Relaxation rate of a birth–death process with saturable gain

A count n = 0, 1, 2, … rises by one at rate b(n) = 8(n + 1)/(n + 3) (saturable gain) and falls by one at rate d(n) = 0.25n + 3 min(n, 5) (decay + service). Bound the generator's gap Δ, with no cut-off on n.

Bounds are rounded outwards (lower ones down, upper ones up). Percentages come from the printed bounds.

For any observable f, the differences f(n+1) − f(n) decay under a tridiagonal matrix whose row n is −d(n), a(n) = b(n) + d(n+1), −b(n+1). Constants drop out, so its lowest level is Δ. A positive trial vector with successive ratios v(n) gives Chen's Barta-type bound Δ ≥ inf κ(n), κ = a(n) − d(n)/v(n−1) − b(n+1)v(n).
With v = 1, κ = (n² + 7n − 52)/[4(n + 3)(n + 4)] for n ≥ 5, and runs 23/12, 2.45, 163/60, 241/84, 83/28, 1/36, 13/180, 23/220, …. Its least value is at n = 5, so Δ ≥ 1/36.
With v = 7/6, κ = (3n³ + 110n² + 883n + 396)/[84(n + 3)(n + 4)] for n ≥ 5, and runs 1.25, 74/35, 2.76, 139/42, 107/28, 1.31, …. Its least value is at n = 0, so Δ ≥ 5/4.

From π(n+1)/π(n) = b(n)/d(n+1), the equilibrium π runs 0.366, 0.300, 0.185, 0.091, 0.037, 0.013, 0.0048, …, with median 1. Hardy's inequality gives Δ ≥ 1/(4B), where B is the largest product of a tail's probability and the resistance Σ1/(πb) between it and the median. From the unrounded π, the largest on each side are 1/b(0) = 3/8 for n = 0 and 0.149 × 1.96 for n ≥ 3. So Δ ≥ 1/(4 × 0.375) ≥ 0.666.

To force κ ≥ x, take p(n) = b(n+1)v(n) from the pivots p(n) = a(n) − x − b(n)d(n)/p(n−1):
n | b | d | a | p at x = 2.29, rounded down | at 2.3, up
0 | 8/3 | 0 | 71/12 | 3.626 | 3.617
1 | 4 | 3.25 | 10.5 | 4.624 | 4.606
2 | 4.8 | 6.5 | 14.55 | 5.512 | 5.477
3 | 16/3 | 9.75 | 55/3 | 6.609 | 6.54
4 | 40/7 | 13 | 615/28 | 8.434 | 8.306
5 | 6 | 16.25 | 22.5 | 8.649 | 8.462
6 | 56/9 | 16.5 | 827/36 | 8.811 | 8.54
7 | 6.4 | 16.75 | 23.4 | 8.943 | 8.548
8 | 72/11 | 17 | 1047/44 | 9.063 | 8.479
9 | 20/3 | 17.25 | 145/6 | 9.187 | 8.304
10 | 88/13 | 17.5 | 1275/52 | 9.334 | 7.954
11 | 48/7 | 17.75 | 174/7 | – | 7.255
12 | 104/15 | 18 | 1511/60 | – | 5.682
13 | 7 | 18.25 | 25.5 | – | 0.7168
14 | 120/17 | 18.5 | 1755/68 | – | −158.6
As p(10) ≥ (4/3)b(11), continue with v = 4/3. Then κ(11 + j) − 2.29 ≥ (75j³ + 1852j² + 12783j + 2570)/[1200(j + 14)(j + 15)] ≥ 0, so Δ ≥ 2.29. The pivot −158.6 shows that a finite block has a level at or below 2.3, so Δ ≤ 2.3.

The same two tests, with x optimized:
pivots kept | tail v | Δ ≥ | Δ ≤ | width over the best upper bound | seconds
4 | 11/8 | 2.09 | 2.74 | 28% | 0.06
7 | 10/7 | 2.278 | 2.40 | 5.3% | 0.07
11 | 4/3 | 2.2921 | 2.316 | 1.0% | 0.06
14 | 13/10 | 2.29321 | 2.2998 | 0.29% | 0.08
18 | 5/4 | 2.29357 | 2.29449 | 0.040% | 0.06
21 | 5/4 | 2.29358 | 2.29377 | 0.0083% | 0.07
25 | 11/9 | 2.29359 | 2.29361 | <0.001% | 0.06

So 2.29359 ≤ Δ ≤ 2.29361, a width of under 0.001% of the upper bound. Hardy reaches 29% of that bound, and v = 7/6 reaches 54%. The test function n has ⟨b⟩/Var n ≈ 3.89/1.66, about 1.02 times that bound (uncertified).